Closed-form bounds for an acyclic C₁₄H₁₆ non-Kekulé diradical in the Hubbard model

The molecule is C₁₄H₁₆, with the SMILES [CH2]C(=C)C=C(C=C)C(=CC=C)C([CH2])=C. Its 14 carbons, numbered in that order, have one π orbital each, and the 13 bonds are 1–2–3, 4–5–6–7, 8–9–10–11, 12–13, 2–4, 5–8, 8–12 and 12–14. The Hamiltonian is H = −t Σ hᵢⱼ + U Σ nᵢ↑nᵢ↓, where hᵢⱼ = Σσ (c†ᵢσ cⱼσ + h.c.) hops along a bond. Here t = 1 and U = 12, so energies are in units of t.

We bracket E₀, the lowest energy of this finite lattice model with 14 π electrons, from the bond graph and its spectrum. Working figures are rounded, while bounds come from interval arithmetic.

Bounds are rounded outwards (lower ones down, upper ones up), and working figures to the nearest. Gaps and percentages come from the printed bounds, and a percentage after “at least” is rounded down.

The graph is bipartite, with the eight atoms 1, 3, 4, 6, 8, 10, 13 and 14 on one sublattice and six on the other, so by Lieb's theorem the ground state has spin 1. Its adjacency matrix A has two zero eigenvalues, and the others are ±x, where y = x² solves y⁶ − 13y⁵ + 62y⁴ − 135y³ + 133y² − 48y + 4 = 0. So x = 2.2595, 1.8069, 1.4142 (twice), 0.7161 and 0.3420. Dropping the repulsion gives E₀ ≥ −2Σx ≥ −15.906.

At half filling the repulsion equals 6Σ(nᵢ − 1)². Shared equally among each atom's bonds, it leaves 13 dimers, whose lowest states are singlets at w/2 − √(w²/4 + 4), with w the mean of 12/degree over the two ends.

degrees | bonds | w | energy ≥
1 and 2 | 2 | 9 | −0.4245
1 and 3 | 4 | 8 | −0.4722
2 and 2 | 1 | 6 | −0.6056
2 and 3 | 4 | 5 | −0.7016
3 and 3 | 2 | 4 | −0.8285

These add up to −7.8068. Give each atom all of its repulsion and half of each hop. Its d neighbours act as one orbital with hopping √d/2, so that star's lowest energy is 3 − √(9 + d). With six of degree 1, four of degree 2 and four of degree 3, E₀ ≥ −6×0.1623 − 4×0.3167 − 4×0.4642 = −4.0974.

Langer and Mattis's bound splits H − 42 by spin, into two copies of Tσ + 3Σsᵢ(nᵢσ − ½), where Tσ is one spin's hopping and sᵢ = 2nᵢ,−σ − 1 = ±1 is conserved. With s the diagonal matrix of those signs, each is at least −½tr√(A² + 9 − 3(As + sA)). Changing sign on one sublattice reverses only the last term, so by concavity it can be dropped:
E₀ ≥ 42 − tr√(A² + 9) ≈ 42 − 2(3.7557 + 3.5021 + 2×3.3166 + 3.0843 + 3.0194) − 2×3 = −3.9894, and the certified bound is E₀ ≥ −3.990.

For upper bounds, let the two spins fill the negative levels of −A with opposite staggered potentials ±Δ. At Δ = 5.8, with ω = √(x² + Δ²), each eigenvalue ±x contributes −x²/ω to the hopping energy and Δ/ω to the total staggered moment.

x | eigenvalues | ω | x²/ω | Δ/ω
2.2595 | 2 | 6.2246 | 0.8202 | 0.9318
1.8069 | 2 | 6.0749 | 0.5374 | 0.9547
1.4142 | 4 | 5.9699 | 0.3350 | 0.9715
0.7161 | 2 | 5.8440 | 0.0877 | 0.9925
0.3420 | 2 | 5.8101 | 0.0201 | 0.9983
0.0000 | 2 | 5.8000 | 0.0000 | 1.0000

The hopping energy is −4.2708, and the moment per atom is m = 0.97433. Each atom's double occupancy is (1 − mᵢ²)/4, and uneven moments only lower the total, so this spin-density wave's repulsion is at most 42(1 − m²) ≈ 2.1286, and E₀ ≤ −2.142. A self-consistent unrestricted determinant reaches −2.148, with |n↑ − n↓| = 0.99 (1, 3, 7, 11, 13, 14), 0.97 (4, 6, 9, 10) and 0.96 (2, 5, 8, 12) on the atoms in brackets.

A product of singlets puts the two-electron ground state on 2–3, 4–5, 6–7, 8–9, 10–11 and 12–14 (6 − √40 = −0.3246 each), and leaves one electron on each of atoms 1 and 13. The other seven bonds average to zero, so E₀ ≤ −1.947.

With the unrestricted determinant, −3.990 ≤ E₀ ≤ −2.148, a gap of 86% of that state's binding energy from separate atoms. A matrix-product state of bond dimension 200 reaches −2.872, so at least 39% of that gap is on the upper side. The ground state is also a trial state at any other U′, with energy E₀ + (U′ − 12)D, where D = Σ⟨nᵢ↑nᵢ↓⟩. Langer and Mattis's bound is −6.417 at U′ = 6.5 and −1.858 at U′ = 27.5, so (−1.858 + 2.872)/15.5 ≤ D ≤ (−2.872 + 6.417)/5.5. The mean double occupancy D/14 therefore lies between 0.004 and 0.047.